Exactly solvable pieces for the mixed-spin (5/2, 3/2) Heisenberg model on the triangle-decorated fluorite net, J = (1, 1/4, 1/4)

Spins 5/2 (A and C sites) and 3/2 (B sites) sit on the infinite fluorite net with an extra site joined to both ends of every bond. Its 3D cell has eleven sites (A, B1, B2, C1 to C8), and B1(1,0,0) is B1 shifted by (1,0,0) cells. Each cell's 24 bonds form three symmetry classes:
class 1, J₁ = 1: A–B1, A–B1(1,0,0), A–B1(0,1,0), A–B1(0,0,−1), A–B2, A–B2(−1,0,0), A–B2(0,−1,0), A–B2(0,0,1) (original bonds, making a connected net)
class 2, J₂ = 1/4: A–C1, A–C2, A–C3(0,0,−1), A–C4, A–C5, A–C6, A–C7, A–C8 (making eight-arm stars)
class 3, J₃ = 1/4: B1–C2(−1,0,0), B1–C3, B1–C5(0,−1,0), B1–C8, B2–C1(1,0,0), B2–C4(0,1,0), B2–C6, B2–C7(0,0,−1) (making four-arm stars)
H = Σ J Sᵢ·Sⱼ counts each bond once, with ħ = 1. Bound the ground-state energy per site, e.

Decimal bounds are rounded outwards (lower ones down, upper ones up). Gaps and percentages come from the printed numbers.

Let cₖ be the mean of ⟨S·S⟩ over class k. The classes have 8/11, 8/11 and 8/11 bonds per site, so e = (8/11)c₁ + (2/11)c₂ + (2/11)c₃. An operator inequality on a small piece, averaged over its symmetry copies, constrains c₁, c₂ and c₃ in any state. Minimizing e under such constraints gives a lower bound. A piece's sites are numbered as listed, and a sum of spins shares its letter with its quantum number.

Single bonds allow −21/4 ≤ c₁, c₃ ≤ 15/4 for spins 3/2 and 5/2 and −35/4 ≤ c₂ ≤ 25/4 for spins 5/2 and 5/2, so e ≥ −70/11, with the optimum c = (−21/4, −35/4, −21/4).

Stars.
(a) On the eight-arm star {A, B1, B2, B1(1,0,0), B1(0,1,0), B1(0,0,−1), B2(−1,0,0), B2(0,−1,0), B2(0,0,1)}, K = S₂+…+S₉ and T = S₁+K give S₁·K = (1/2)T(T+1) − (1/2)K(K+1) − 35/8, with minimum −65/2 at (K, T) = (12, 19/2) (next −30 at (11, 17/2), then −55/2 at (10, 15/2)). Its eight bonds of class 1 give 8c₁ ≥ −65/2, which the last optimum's −42 violates.
(b) On the eight-arm star {B1, A, C3, C8, A(−1,0,0), A(0,−1,0), A(0,0,1), C2(−1,0,0), C5(0,−1,0)}, K = S₂+…+S₉ and T = S₁+K give S₁·K = (1/2)T(T+1) − (1/2)K(K+1) − 15/8, with minimum −63/2 at (K, T) = (20, 37/2) (next −30 at (19, 35/2), then −57/2 at (18, 33/2)). Its bonds 1–2, 1–5, 1–6, 1–7 (class 1) and 1–3, 1–4, 1–8, 1–9 (class 3) give 4c₁ + 4c₃ ≥ −63/2, which the last optimum's −42 violates.
(c) On the 16-arm star {A, B1, B2, B1(1,0,0), B1(0,1,0), B1(0,0,−1), B2(−1,0,0), B2(0,−1,0), B2(0,0,1), C1, C2, C4, C5, C6, C7, C8, C3(0,0,−1)}, K = S₂+…+S₁₇ and T = S₁+K give S₁·K = (1/2)T(T+1) − (1/2)K(K+1) − 35/8, with minimum −165/2 at (K, T) = (32, 59/2) (next −80 at (31, 57/2), then −155/2 at (30, 55/2)). Its eight class-1 and eight class-2 bonds give 8c₁ + 8c₂ ≥ −165/2, which the last optimum's −112 violates.
By (a), (b) and (c), e = (1/22)(8c₁) + (1/22)(4c₁ + 4c₃) + (1/44)(8c₁ + 8c₂) ≥ −65/44 − 63/44 − 15/8 = −421/88, now at c = (−65/16, −25/4, −61/16).

Simplices.
(d) On the triangle {B1, A, C8}, T = S₁+S₂+S₃ gives S₁·S₂ + S₁·S₃ + S₂·S₃ = (1/2)T(T+1) − 85/8, with minimum −41/4 at T = 1/2 (next −35/4 at 3/2, then −25/4 at 5/2). Its bonds 1–2 (class 1), 2–3 (class 2) and 1–3 (class 3) give c₁ + c₂ + c₃ ≥ −41/4, which the last optimum's −113/8 violates.
By (a) and (d), e = (3/44)(8c₁) + (2/11)(c₁ + c₂ + c₃) ≥ −195/88 − 41/22 = −359/88, now at c = (−65/16, −25/4, 1/16).

Complete multipartite pieces gain nothing, as c = (−65/16, −25/4, 1/16) still satisfies the one inequality kept for these pieces: 4c₁ ≥ −18, from equal weights on the square {B2, B1(1,0,0), A, A(1,0,0)} (opposite corners first).

Pieces with weighted inner bonds.
(e) On the four-triangle windmill {B1, A, C8, C3, A(0,0,1), A(−1,0,0), C2(−1,0,0), A(0,−1,0), C5(0,−1,0)}, K = S₂+S₃, L = S₄+S₅, M = S₆+S₇, N = S₈+S₉, P = K+L+M+N and T = S₁+P give 4S₁·P + 3S₈·S₉ + 3S₆·S₇ + 3S₄·S₅ + 3S₂·S₃ = 2T(T+1) − 2P(P+1) + (3/2)N(N+1) + (3/2)M(M+1) + (3/2)L(L+1) + (3/2)K(K+1) − 225/2, with minimum −123 at (K, L, M, N, P, T) = (1, 1, 1, 1, 4, 5/2), (1, 1, 1, 2, 5, 7/2), (1, 1, 2, 2, 6, 9/2), (1, 2, 2, 2, 7, 11/2) and (2, 2, 2, 2, 8, 13/2) (next −120), up to swapping like groups of sites. Its four class-1, four class-2 and four class-3 bonds, counted with their weights, give 16c₁ + 12c₂ + 16c₃ ≥ −123, which the last optimum's −139 violates.
By (a), (c) and (e), e = (1/16)(8c₁) + (1/176)(8c₁ + 8c₂) + (1/88)(16c₁ + 12c₂ + 16c₃) ≥ −65/32 − 15/32 − 123/88 = −343/88, now at c = (−65/16, −25/4, 17/16).

Trial states give upper bounds.
Put B1, B2, C1, C2, C3, C4, C5, C6, C7 and C8 down and A up in every cell. Then 8 of 8, 8 of 8 and 0 of 8 bonds are antiparallel, so c = (−15/4, −25/4, 15/4) and e ≤ −35/11 < −3.1818.
On each antiparallel bond of class 1, with i up and j down, now apply exp(−2iθ SˣᵢSʸⱼ), and write s = sin θ, u = cos θ. These gates commute, and a partner of spin S shortens a site's mean spin by u^(2S). Summing 2S over a site's partners gives m = 24 (A), 20 (B1, B2) and 0 (C1, C2, C3, C4, C5, C6, C7, C8). With g = uᵐ⁻¹, a gated bond's ⟨S·S⟩ is multiplied by gᵢgⱼ + s(gᵢ + gⱼ), and any other's by u^(2S) for each partner that its ends don't share:
  c₁ = −(15/4)u⁴² − (15/4)su¹⁹ − (15/4)su²³
  c₂ = −(25/4)u²⁴
  c₃ = (15/4)u²⁰
At s = 0.04, c ≈ (−3.92099, −6.13105, 3.69043) and e ≤ −3.2953.

Each row keeps the pieces above it, except in the last column. Gaps run from the exact fractions above to the −3.2953 of the gated state, relative to its magnitude.
pieces added | inequalities kept for these pieces (the strongest for each left side) | e ≥ | gap | e ≥ from these and single bonds
single bonds | 6 | −6.3637 | 93% | −6.3637
stars | 10 | −4.7841 | 45% | −4.7841
simplices | 1 | −4.0796 | 24% | −4.7273
complete multipartite pieces | 1 | −4.0796 | 24% | −5.8182
pieces with weighted inner bonds | 68 | −3.8978 | 18% | −4.1819
The last column also rests on:
  12c₁ + 3c₂ + 4c₃ ≥ −261/4, from weights 4 (1–2, 1–3, 1–4, 1–5) and 3 (4–5) on the 5-site piece {B1, A, A(−1,0,0), C3, A(0,0,1)}
  for simplices, e = (6/11)c₁ + (2/11)(c₁ + c₂ + c₃) ≥ −63/22 − 41/22 = −52/11
  for complete multipartite pieces, e = (2/11)c₂ + (2/11)c₃ + (2/11)(4c₁) ≥ −35/22 − 21/22 − 36/11 = −64/11
  for pieces with weighted inner bonds, e = (2/33)(−c₃) + (2/33)(12c₁ + 3c₂ + 4c₃) ≥ −5/22 − 87/22 = −46/11
Of the inequalities kept in all rows together, 73 aren't printed above, as no bound in the table needs them.

So −3.8978 ≤ e ≤ −3.2953. The gated state leaves slack 1.1321 in (a), 2.0837 in (c) and 45.7384 in (e). Multiplied by 1/16, 1/176 and 1/88, that is 12%, 2% and 86% of the gap of 0.6025. With e ≤ −3.2953, single bonds and the lettered inequalities force −4.063 ≤ c₁ ≤ −2.857; −7.455 ≤ c₂ ≤ 1.939; c₃ ≥ −4.376.

Varying J₃ alone also uses:
  4c₃ ≥ −33/2, from equal weights on the four-arm star {B1, C3, C8, C2(−1,0,0), C5(0,−1,0)}
  8c₁ + 4c₂ + 8c₃ ≥ −50, from weights 2 (1–2, 1–3, 1–4, 1–5, 1–6, 1–7, 1–8, 1–9) and 1 (2–3, 4–5, 6–7, 8–9) on the four-triangle windmill {B1, A, C8, C3, A(0,0,1), A(−1,0,0), C2(−1,0,0), A(0,−1,0), C5(0,−1,0)}
  32c₁ + 12c₂ + 32c₃ ≥ −189, from weights 8 (1–2, 1–3, 1–4, 1–5, 1–6, 1–7, 1–8, 1–9) and 3 (2–3, 4–5, 6–7, 8–9) on the four-triangle windmill {B1, A, C8, C3, A(0,0,1), A(−1,0,0), C2(−1,0,0), A(0,−1,0), C5(0,−1,0)}
  40c₁ + 12c₂ + 40c₃ ≥ −240, from weights 10 (1–2, 1–3, 1–4, 1–5, 1–6, 1–7, 1–8, 1–9) and 3 (2–3, 4–5, 6–7, 8–9) on the four-triangle windmill {B1, A, C8, C3, A(0,0,1), A(−1,0,0), C2(−1,0,0), A(0,−1,0), C5(0,−1,0)}
The bound is then a broken line:
J₃ | optimal c | e ≥
0 to 1/3 | (−65/16, −25/4, 17/16) | −45/11 + (17/22)J₃
1/3 to 1/2 | (−65/16, −23/4, 11/16) | −4 + (1/2)J₃
1/2 to 2/3 | (−65/16, −11/4, −13/16) | −38/11 − (13/22)J₃
2/3 to 5/6 | (−65/16, 5/4, −37/16) | −30/11 − (37/22)J₃
5/6 to 1 | (−65/16, 25/4, −61/16) | −20/11 − (61/22)J₃
1 to 2 | (−15/4, 25/4, −33/8) | −35/22 − 3J₃